A sum of squares for six Majorana fermions with eight couplings

The γᵢ are Hermitian, with γᵢγⱼ + γⱼγᵢ = 2δᵢⱼ, and act on 8 states, of both fermion parities. A string is a Hermitian product such as iγ₁γ₂, and squares to 1. Enclose the lowest eigenvalue E₀ of
  (a) H = iγ₁γ₂ − iγ₃γ₅ − γ₁γ₂γ₃γ₄ − γ₁γ₂γ₄γ₅ + γ₁γ₂γ₅γ₆ − γ₁γ₄γ₅γ₆ + γ₂γ₃γ₅γ₆ − γ₂γ₄γ₅γ₆
  (b) H = −2iγ₁γ₂ − iγ₃γ₅ + 2γ₁γ₂γ₃γ₄ − γ₁γ₂γ₄γ₅ + γ₁γ₂γ₅γ₆ − γ₁γ₄γ₅γ₆ + 2γ₂γ₃γ₅γ₆ − 2γ₂γ₄γ₅γ₆

Bounds are rounded outwards (lower ones down, upper ones up). Unless stated otherwise, percentages come from the rounded numbers as printed.

(a) Giving each term its own lowest eigenvalue, E₀ ≥ −8. The aim is to write the energy as a constant plus squares A†A, whose means cannot be negative. Take
  A₁ = 5γ₂γ₄γ₅γ₆ − 2γ₁γ₆ − 2iγ₂γ₃γ₄γ₆ − 4γ₁γ₃γ₅γ₆
    A₁†A₁ = 49 − 20γ₁γ₂γ₄γ₅ − 20iγ₃γ₅ − 40γ₁γ₂γ₃γ₄
  A₂ = 3 − 10γ₂γ₄γ₅γ₆ − 6γ₁γ₂ − 6γ₁γ₄ + 3γ₁γ₆ + 3iγ₂γ₃γ₄γ₆
    A₂†A₂ = 199 − 60γ₂γ₄γ₅γ₆ − 120γ₁γ₄γ₅γ₆ + 120γ₁γ₂γ₅γ₆ − 60γ₁γ₂γ₄γ₅ − 60iγ₃γ₅
  A₃ = γ₂γ₃γ₅γ₆ + 2γ₂γ₄γ₅γ₆ − 3γ₃γ₄ − 2iγ₁γ₂γ₃γ₄
    A₃†A₃ = 18 − 6γ₂γ₄γ₅γ₆ + 12γ₂γ₃γ₅γ₆ + 12iγ₁γ₂
Let W = 3A₁†A₁ + A₂†A₂ + 10A₃†A₃, and compare it with the energy term by term:
operator | coefficient in W | in 120H
iγ₁γ₂ | 10·12 = 120 | 120
iγ₃γ₅ | 3·(−20) − 60 = −120 | −120
γ₁γ₂γ₃γ₄ | 3·(−40) = −120 | −120
γ₁γ₂γ₄γ₅ | 3·(−20) − 60 = −120 | −120
γ₁γ₂γ₅γ₆ | 120 | 120
γ₁γ₄γ₅γ₆ | −120 | −120
γ₂γ₃γ₅γ₆ | 10·12 = 120 | 120
γ₂γ₄γ₅γ₆ | −60 + 10·(−6) = −120 | −120
1 | 3·49 + 199 + 10·18 = 526 | 0
So 120H = W − 526. As ⟨W⟩ ≥ 0, E₀ ≥ −263/60 ≥ −4.3834.

For an upper bound, start from the state with iγ₁γ₂ = iγ₅γ₆ = −1, iγ₃γ₄ = 1. With c = cos θ and s = sin θ, U = exp(iθG/2) has U†PU = cP + i·sPG if P anticommutes with G. Apply U in turn for
  G = iγ₂γ₄, c₁ = 21/29, s₁ = −20/29
  G = iγ₃γ₅, c₂ = 12/13, s₂ = −5/13
  G = γ₁γ₂γ₄γ₅, c₃ = 12/13, s₃ = 5/13
  G = iγ₁γ₄, c₄ = 12/13, s₄ = 5/13
Only products of the fixed strings have nonzero means in the starting state, so ⟨iγ₁γ₂⟩ = −c₁c₄ = −252/377, ⟨iγ₃γ₅⟩ = c₂s₃ = 60/169, ⟨γ₁γ₂γ₃γ₄⟩ = c₂c₃ = 144/169, ⟨γ₁γ₂γ₄γ₅⟩ = −s₂ = 5/13, ⟨γ₁γ₂γ₅γ₆⟩ = −c₁c₂c₃c₄ = −36288/63713, ⟨γ₁γ₄γ₅γ₆⟩ = −s₁c₂c₃ = 2880/4901, ⟨γ₂γ₃γ₅γ₆⟩ = s₁ = −20/29, ⟨γ₂γ₄γ₅γ₆⟩ = c₁c₂c₃s₄ = 15120/63713. This gives ⟨H⟩ = −252/377 − 60/169 − 144/169 − 5/13 − 36288/63713 − 2880/4901 − 20/29 − 15120/63713 ≤ −4.3443.

Hence −4.3834 ≤ E₀ ≤ −4.3443, a gap of 0.90% of the trial energy's depth below the spectrum's mean (at 0). Numerically (uncertified) E₀ ≈ −4.3631, so the lower bound has 52% of the slack. Of the unrounded lower bound's slack in the ground state, in shares rounded to add up, the squares in turn hold 63%, 16%, 21%.

(b) Term by term, E₀ ≥ −12. Take
  A₁ = 2 + (−1 + 2i)γ₁γ₂γ₃γ₄ − 10γ₁γ₂γ₄γ₅ − 2γ₁γ₂ + (1 − 2i)γ₃γ₄ − 6γ₁γ₆ + 3γ₄γ₆ − 5iγ₄γ₅ − 3γ₁γ₃γ₄γ₆
    A₁†A₁ = 197 − 40γ₁γ₂γ₄γ₅ − 100iγ₁γ₂ − 16iγ₃γ₄ − 12iγ₁γ₆ − 20iγ₄γ₅ − 30iγ₃γ₅ − 6γ₁γ₂γ₃γ₆ + 12iγ₂γ₆ − 120γ₂γ₄γ₅γ₆ + 60γ₁γ₂γ₅γ₆ + 60γ₂γ₃γ₅γ₆ + 12γ₁γ₂γ₄γ₆ − 12iγ₃γ₆ + 30iγ₅γ₆
  A₂ = 2iγ₃γ₅ − 3γ₂γ₄γ₅γ₆ − 4γ₁γ₂ + 5γ₃γ₄ − 2iγ₁γ₂γ₃γ₄ − 3γ₁γ₃γ₅γ₆
    A₂†A₂ = 67 + 20iγ₄γ₅ + 8γ₁γ₂γ₄γ₅ + 12iγ₁γ₆ − 54γ₁γ₄γ₅γ₆ + 54γ₂γ₃γ₅γ₆ + 58γ₁γ₂γ₃γ₄ + 16iγ₃γ₄ − 20iγ₁γ₂
  A₃ = 6 + 5γ₁γ₂γ₃γ₄ + 3γ₃γ₅ − iγ₂γ₆ − 2iγ₅γ₆ + 3iγ₁γ₂γ₄γ₅
    A₃†A₃ = 84 + 60γ₁γ₂γ₃γ₄ − 30iγ₃γ₅ − 12iγ₂γ₆ − 24iγ₅γ₆ − 30γ₁γ₂γ₄γ₅ − 20iγ₁γ₂γ₃γ₄γ₅γ₆ + 12iγ₃γ₆ − 6γ₁γ₄γ₅γ₆ − 12γ₁γ₂γ₄γ₆
Let W = A₁†A₁ + A₂†A₂ + A₃†A₃:
operator | in W | in 60H
iγ₁γ₂ | −100 − 20 = −120 | −120
iγ₃γ₅ | −30 − 30 = −60 | −60
γ₁γ₂γ₃γ₄ | 58 + 60 = 118 | 120
γ₁γ₂γ₄γ₅ | −40 + 8 − 30 = −62 | −60
γ₁γ₂γ₅γ₆ | 60 | 60
γ₁γ₄γ₅γ₆ | −54 − 6 = −60 | −60
γ₂γ₃γ₅γ₆ | 60 + 54 = 114 | 120
γ₂γ₄γ₅γ₆ | −120 | −120
iγ₃γ₄ | −16 + 16 = 0 | 0
iγ₁γ₆ | −12 + 12 = 0 | 0
iγ₄γ₅ | −20 + 20 = 0 | 0
γ₁γ₂γ₃γ₆ | −6 | 0
iγ₂γ₆ | 12 − 12 = 0 | 0
γ₁γ₂γ₄γ₆ | 12 − 12 = 0 | 0
iγ₃γ₆ | −12 + 12 = 0 | 0
iγ₅γ₆ | 30 − 24 = 6 | 0
iγ₁γ₂γ₃γ₄γ₅γ₆ | −20 | 0
1 | 197 + 67 + 84 = 348 | 0
So 60H = W − 348 + 2γ₁γ₂γ₃γ₄ + 2γ₁γ₂γ₄γ₅ + 6γ₂γ₃γ₅γ₆ + 6γ₁γ₂γ₃γ₆ − 6iγ₅γ₆ + 20iγ₁γ₂γ₃γ₄γ₅γ₆. As ⟨W⟩ ≥ 0 and no string's mean exceeds 1 in size, E₀ ≥ (−348 − 2 − 2 − 6 − 6 − 6 − 20)/60 = −13/2 = −6.5.

For an upper bound, start from the state with iγ₁γ₂ = iγ₃γ₄ = iγ₅γ₆ = 1. Apply U in turn for
  G = iγ₁γ₄, c₁ = 4/5, s₁ = 3/5
  G = iγ₁γ₃, c₂ = 24/25, s₂ = −7/25
  G = γ₁γ₂γ₄γ₅, c₃ = 24/25, s₃ = −7/25
  G = iγ₄γ₆, c₄ = 24/25, s₄ = −7/25
Then ⟨iγ₁γ₂⟩ = c₁c₂ = 96/125, ⟨iγ₃γ₅⟩ = −s₃ = 7/25, ⟨γ₁γ₂γ₃γ₄⟩ = −c₃c₄ = −576/625, ⟨γ₁γ₂γ₄γ₅⟩ = −c₁c₂c₃s₄ = 16128/78125, ⟨γ₁γ₂γ₅γ₆⟩ = −c₁c₂c₃c₄ = −55296/78125, ⟨γ₁γ₄γ₅γ₆⟩ = c₁s₂c₃ = −672/3125, ⟨γ₂γ₃γ₅γ₆⟩ = c₁s₂c₄ − s₁s₃s₄ = −819/3125, ⟨γ₂γ₄γ₅γ₆⟩ = s₁c₃ = 72/125. This gives ⟨H⟩ = −2·(96/125) − 7/25 + 2·(−576/625) − 16128/78125 − 55296/78125 + 672/3125 + 2·(−819/3125) − 2·(72/125) ≤ −6.0345.

Hence −6.5 ≤ E₀ ≤ −6.0345, a gap of 7.7% of the trial energy's depth below the spectrum's mean (at 0). Numerically E₀ ≈ −6.0803, so the lower bound has 90% of the slack. The squares hold 13%, 16%, 8%, and the leftover terms 63%.